Is there a gap in a qubit chain with the moves 0001 ↔ 0100 ↔ 1000, 0011 ↔ 1010 and 0101 ↔ 1100?

Each site of an infinite chain has the states |0⟩, |1⟩, and H = Σhᵢ, where hᵢ acts on 4 consecutive sites as P₁ + P₂ + P₃ + (1/2)P₄, with orthogonal projectors on
P₁: 2|0001⟩ + 3|0100⟩ + 2|1000⟩
P₂: 2|0011⟩ − |1010⟩
P₃: 3|0101⟩ − 2|1100⟩
P₄: the span of |0111⟩, |1001⟩, |1011⟩
Bound Δ, the infimum of the positive spectrum over all finite defects and domain walls between zero-energy states.

All bounds are rounded outwards (lower ones down, upper ones up). The percentage width comes from the printed bounds, as does the percentage after “at least”, which is rounded down.

The moves conserve the count N(1). Up to period 3, the repeating patterns on which no term acts are 0 and 1.

Upper bounds. H maps a finite defect in such patterns only to other shapes and positions of it, and any positive level among these is at least Δ (z is the Bloch phase per step, tried at ±1). A search of hundreds of defects for low levels gave these examples:
- …111 00 111… and …111 010 111… form a closed class, which travels in steps of 3. On it 65H = [[137,−30−26z⁻¹], [−30−26z,123]]. At z = 1 the lowest level is (130 − 7√65)/65 ≤ 1.132.
- …000 1 000… only hops, in steps of 1. On it 17H = 17 + 6z + 6z⁻¹ + 6z² + 6z⁻² + 4z³ + 4z⁻³. At z = −1 this is 9/17.
- …111 01010101 000… reaches more than 1000 shapes. Keeping 3, 10, 40, 200, 1000 of them, always adding the narrowest neighbour (widths up to 8, 8, 8, 9, 12), and minimizing ⟨H²⟩/⟨H⟩, which ignores zero modes, gives Δ ≤ 2.19, 0.403, 0.187, 0.153, 0.147.

On 5 sites, h₁+h₂ splits the strings on which it acts into connected classes. Those with the lowest nonzero levels are:
00011 00110 01001 01010 10001 10100 11000: [[2288,0,780,−884,520,0,0], [0,1768,0,0,0,−884,0], [780,0,2275,0,780,0,0], [−884,0,0,1972,0,0,−1020], [520,0,780,0,1040,780,520], [0,−884,0,0,780,1612,780], [0,0,0,−1020,520,780,1200]]/2210, eigenvalues 0, 0.0546, 0.493, 0.751, 1.14, …
00111 10101 11100: [[169,−52,0], [−52,116,−60], [0,−60,40]]/130, characteristic polynomial 130x³ − 325x² + 190x − 4, eigenvalues 0.0219, 0.881, 1.60
01011 11001: [[31,−12], [−12,21]]/26, eigenvalues 1/2, 3/2
01110 (and 4 more with this spectrum): 1/2
10011 11010: [[13,−4], [−4,2]]/10, characteristic polynomial 10x² − 15x + 1, eigenvalues (15 − √185)/20, (15 + √185)/20

On 7 sites, h₁+h₂+h₃+h₄ has these lowest classes:
the 21 strings connected to 0000011: eigenvalues 0.0123, 0.0288, 0.114, 0.192, …
the 33 strings connected to 0000111: eigenvalues 0.0824, 0.134, 0.177, 0.277, …
the 23 strings connected to 0001111: eigenvalues 0.0528, 0.165, 0.344, 0.528, …
0010110 0110010: [[31,−12], [−12,21]]/26, eigenvalues 1/2, 3/2
0011110 1010110 1110010: [[169,−52,0], [−52,181,−60], [0,−60,105]]/130, characteristic polynomial (2x − 1)(260x² − 780x + 549), eigenvalues 1/2, 1.13, 1.87
0011111 1010111 1110011 1111010: [[169,−52,0,0], [−52,246,−60,0], [0,−60,209,−52], [0,0,−52,26]]/130, characteristic polynomial 1300x⁴ − 6500x³ + 10425x² − 5660x + 411, eigenvalues 0.0853, 1.03, 1.53, 2.36
0101101 1100101 1101100: [[31,−12,0], [−12,39,−12], [0,−12,21]]/26, eigenvalues 1/2, 27/26, 51/26
0101111 1100111 1110101 1111100: [[110,−30,0,0], [−30,137,−26,0], [0,−26,58,−30], [0,0,−30,20]]/65, characteristic polynomial (x − 1)(65x³ − 260x² + 248x − 8), eigenvalues 0.0334, 1, 1.48, 2.48
0110110 (and 6 more with this spectrum): 1/2

Lower bounds. Let εₘ be the least nonzero level of m consecutive terms with open ends. Terms more than 3 apart commute, so their products are ≥ 0, and ‖h‖ ≤ 1. Squaring the block and adding its translates, as Knabe did, then gives Δ ≥ (mεₘ − 3²)/(m − 3), which no length below makes positive. More flexibly, a semidefinite program makes Σᵢⱼhᵢhⱼ/(m − |i − j|) − γΣhᵢ/m + Y⊗1 − 1⊗Y ≥ 0 on the block, where Y acts on the excited states of m − 1 terms, within each class of strings that they connect. Over all translates Y cancels and only distant products are missing, so H² ≥ γH and Δ ≥ γ.
m | largest matrix | εₘ ≥ | in the class of | unknowns in Y | γ | seconds
4 | 33 | 0.0123 | 0000011 | 268 | fails (≈ −0.16) | 0.1
5 | 65 | 0.0104 | 00000011 | 1144 | 0.0177 | 1
6 | 126 | 0.00624 | 000000011 | 4899 | 0.0937 | 30
7 | 249 | 0.00322 | 0000000011 | – | not run | 0.2

What mattered at m = 5. Each version of that inequality is limited by a worst block state (uncertified), whose products at distance 0, 1, … add up to about the best γ, in units of its energy. With Y = 0 it has 21, 28, 13, 33, 5% of its energy on successive terms, whereas Y forces equal shares.
version | % of its energy in the leading parts of h | products by distance | γ
Y = 0 | P₁: 53, P₃: 31, P₄: 8, P₂: 8 | 0.959, −0.085, −0.757, −0.812, 0.001 | none
no products beyond distance 3 | P₄: 28, P₁: 27, P₃: 26, P₂: 19 | 0.858, −0.243, −0.368, −0.315 | none
full | P₃: 30, P₁: 28, P₄: 23, P₂: 19 | 0.8831, −0.2499, −0.3900, −0.2753, 0.0499 | 0.0177

So 0.0937 ≤ Δ ≤ 0.147, a width of 36% of the upper bound. The level ε₇ ≤ 0.00323, with 13, 41, 12, 18, 9, 4, 3% of its energy on successive terms, lies at least 96% below Δ: the ends put it inside the bulk gap.